An image state above a dielectric film

A film of thickness d = 2 and permittivity 3 lies on a substrate of permittivity 9, so v = 0.125/z + 0.09375Σ (−0.25)ⁿ⁻¹/(z + 2n) over n ≥ 1. In atomic units H = −½ d²/dz² + V on the continuum z > 0, with a hard wall at 0 and V = −v. Enclose E, the second level.

Bounds are rounded outwards (lower ones down, upper ones up), and coefficients so as to raise the parabola. Gaps and percentages come from the printed numbers.

Near 0, v ≈ 0.125/z + 0.04184, and far out v ≈ 0.2/z − 0.12/z². Since V ≥ −0.2/z, the Coulomb level with one node, n = 2, gives E ≥ −0.2²/(2·2²) = −1/200. V is concave in z², so it lies below the parabola −0.004702 + 0.0000003926z² that touches at z = 63. Its frequency is ω = √0.0000007852, so E ≤ −0.004702 + 3.5ω ≤ −0.0016.

Some values, each from the unrounded v:
z | z·v | V | parabola
1 | 0.152 | −0.152 | −0.00470
3 | 0.173 | −0.0576 | −0.00470
8 | 0.187 | −0.0234 | −0.00468
20 | 0.194 | −0.00972 | −0.00454
30 | 0.196 | −0.00654 | −0.00435
50 | 0.198 | −0.00395 | −0.00372
80 | 0.199 | −0.00248 | −0.00219
200 | 0.199 | −9.97e-4 | 0.0110

Temple's E ≥ ⟨H⟩ − variance/(ρ − ⟨H⟩) needs a floor ρ under all but two levels. Counting nodes in a staircase below V gives ρ = −0.0021.

Lehmann's and Ritz's bounds from z (1 + (α − 0.125)z)exp(−αz), with a geometric sequence of α chosen afresh in each row. The moments (uncertified) are Ritz's, and the variance is that of the mixture with the highest Temple bound. Gaps are relative to the binding at the best upper bound.
functions | first α | ratio | ⟨z⟩ | ⟨v⟩ | variance | lower | upper | gap/binding | seconds, given the α
2 | 0.11 | 1.2 | 33.3 | 0.00813 | 8.9e-7 | −0.00479 | −0.00439 | 0.090 | 0.02
3 | 0.11 | 1.3 | 33.5 | 0.00846 | 1.1e-7 | −0.004465 | −0.004418 | 0.011 | 0.02
4 | 0.09 | 1.5 | 34.0 | 0.00838 | 8.8e-8 | −0.004441 | −0.004415 | 0.0059 | 0.02
6 | 0.1 | 1.3 | 33.3 | 0.00849 | 3.4e-9 | −0.0044221 | −0.0044206 | 3.4e-4 | 0.03
9 | 0.08 | 1.3 | 33.4 | 0.00849 | 5.4e-11 | −0.004420747 | −0.004420723 | 5.4e-6 | 0.03
13 | 0.06 | 1.3 | 33.4 | 0.00849 | 1.8e-13 | −0.004420724155 | −0.004420724098 | 1.3e-8 | 0.05

So −0.004420724155 ≤ E ≤ −0.004420724098. Half of the variance comes from z < 2.6 with two functions, and from z < 130 with 13. Relative to the binding energy, the earlier lower bound falls short of the best upper one by 13% (Coulomb). The state is bound by about 120 meV, 1.8 nm above the wall on average.

Varying d:
d | parabola | lower | upper
0.7 | −0.001619 | −0.0047176 | −0.0047175
1.4 | −0.00161 | −0.0045390 | −0.0045386
2 | −0.0016 | −0.0044208 | −0.0044207
2.8 | −0.00159 | −0.0042934 | −0.0042933
5.6 | −0.00155 | −0.0039862 | −0.0039861